Pairing of 8 active protons in the orbits above ¹³²Sn: quasi-spin bounds

Above a frozen core, the model keeps four levels (g7/2, d5/2, d3/2, h11/2) at ε = 0, 1, 2.4, 2.8 MeV, with room for 4, 3, 2, 6 time-reversed pairs. Of the 8 protons, one in d3/2 and one in h11/2 stay unpaired (seniority 2), and their fixed energy 5.2 is left out. With p_j pairs in level j, and S₊ = Σ S_j₊ creating a pair in any state,
H = 2 p₂ + 4.8 p₃ + 5.6 p₄ − G S₊S₋, G = 0.6 MeV.
Bound the lowest energy E in this sector.

Bounds are rounded outwards (lower ones down, upper ones up), and the terms that go into them to the safe side. Gaps come from the printed numbers, unless stated otherwise.

Blocking leaves Ω = 4, 3, 1, 5 places for 3 pairs. The levels are quasi-spins 2, 3/2, 1/2, 5/2, with S_j₊S_j₋ = p_j(Ω_j − p_j + 1). The Fermi sea p = (3, 0, 0, 0) gives E ≤ 0 − 0.6·(3·2) = −3.6. The total quasi-spin is ≤ 13/2, so its Casimir gives S₊S₋ ≤ 3·11 = 33 and E ≥ 0 − 0.6·33 = −19.8. The state φ that attains 33 fills each level to 3/13, and has energy (3/13)·38.8 − 19.8 ≤ −10.84.

Cooper pairs as bosons. Since p_j ≥ S_j₊S_j₋/Ω_j, Cauchy–Schwarz shows that each pair has at least the energy z, for any z < 0 with G Σ Ω_j/(2ε_j − z) ≤ 1. At z = −5.535 that sum is 0.6·(4/5.535 + 3/7.535 + 1/10.335 + 5/11.135) < 1, so E ≥ 3·(−5.535) ≥ −16.61.

Schur complement. The state φ draws 3 of 13 places without replacement, so its energy variance is (3·10/12)·[191.84/13 − (38.8/13)²] ≤ 14.623. Orthogonal to φ the quasi-spin is ≤ 11/2, so S₊S₋ ≤ 2·10 and H ≥ 0 − 0.6·20 = −12. With φ's energy rounded down, the lower root of (−10.847 − E)(−12 − E) = 14.623 gives E ≥ −15.30.

Two-level pieces. Write H as a sum of three pieces, each with one step of the spectrum and a share of G, so that E is at least the sum of their minima. With q pairs above level k, a piece is tridiagonal in q, for two quasi-spins that Perron–Frobenius makes maximal.
k | piece | quasi-spins | q | lowest ≥
1 | 2 q − 0.24 S₊S₋ | 2, 9/2 | 0 to 3 | −4.539
2 | 2.8 q − 0.288 S₊S₋ | 7/2, 3 | 0 to 3 | −6.815
3 | 0.8 q − 0.072 S₊S₋ | 4, 5/2 | 0 to 3 | −1.789
Piece 1 has diagonal (−1.44, −1.6, −0.8, 0.96) and off-diagonal −0.24·(√54, √96, √84). Shifted by 4.539, its pivots are 3.10, 1.94, 0.882, 0.012 > 0.
Piece 2 has diagonal (−4.32, −2.384, 0.704, 4.944) and off-diagonal −0.288·(√90, √120, √84). Shifted by 6.815, its pivots are 2.50, 1.44, 0.602, 0.19 > 0.
Piece 3 has diagonal (−1.296, −0.568, 0.448, 1.752) and off-diagonal −0.072·(√90, √112, √72). Shifted by 1.789, its pivots are 0.493, 0.275, 0.123, 0.50 > 0.
Summing all three, E ≥ −13.143.

Barta. No off-diagonal element of H is positive, so E is at least the least local energy Hψ/ψ of any ψ > 0. With the amplitude Π x_j^p_j on each placement of the 3 pairs, Hψ/ψ = Σ 2ε_j p_j − G[3 + (Σ p_j/x_j)(Σ (Ω_j − p_j) x_j)]. For x = 1, 0.735, 0.535, 0.497, the five lowest of the 16 fillings p and the highest are
(0, 0, 1, 2): 16 − 0.6·(3 + 5.89331·7.696) ≥ −13.013
(0, 0, 0, 3): 16.8 − 0.6·(3 + 6.0363·7.734) ≥ −13.011
(3, 0, 0, 0): 0 − 0.6·(3 + 3·6.225) ≥ −13.005
(0, 3, 0, 0): 6 − 0.6·(3 + 4.08164·7.02) ≥ −12.992
(2, 1, 0, 0): 2 − 0.6·(3 + 3.36055·6.49) ≥ −12.886
(2, 0, 0, 1): 5.6 − 0.6·(3 + 4.01208·6.728) ≥ −12.396
So E ≥ −13.013.

The projected BCS state (S₁₊ + 0.74 S₂₊ + 0.53 S₃₊ + 0.49 S₄₊)³|blocked⟩/3! has a squared norm of about 43.0, the t³ coefficient of (1 + t)⁴ (1 + 0.5476 t)³ (1 + 0.2809 t) (1 + 0.2401 t)⁵. It has ⟨p⟩ ≈ 1.54, 0.731, 0.136, 0.588 and, from unrounded values, Σ 2ε_j⟨p_j⟩ ≤ 5.40905 and ⟨S₊S₋⟩ ≥ 30.15748, so E ≤ 5.40905 − 0.6·30.15748 ≤ −12.6854. Barta's least and greatest local energies Hψ/ψ for a converged ψ > 0 (16 components, 10 ms) give −12.6876 ≤ E ≤ −12.6875, with ⟨p⟩ ≈ 1.55, 0.736, 0.135, 0.579. That upper bound is a gain of 9.0875 MeV on the sea, of which this projected state misses 0.023%.

The column G = 0.6 gives the gap from each lower bound above to −12.6875, as a share of that gain. The other two use their own gains, and retuned, unrounded bounds.
method | G = 0.15 | G = 0.6 | G = 2.4 | time
Casimir | 667% | 78% | 15% | <1 ms
bosons | 217% | 43% | 11% | 70 ms
Schur | 617% | 29% | 0.30% | <1 ms
two-level pieces | 85% | 5.0% | 0.21% | 20 ms
Barta | 46% | 3.6% | 0.17% | 20 ms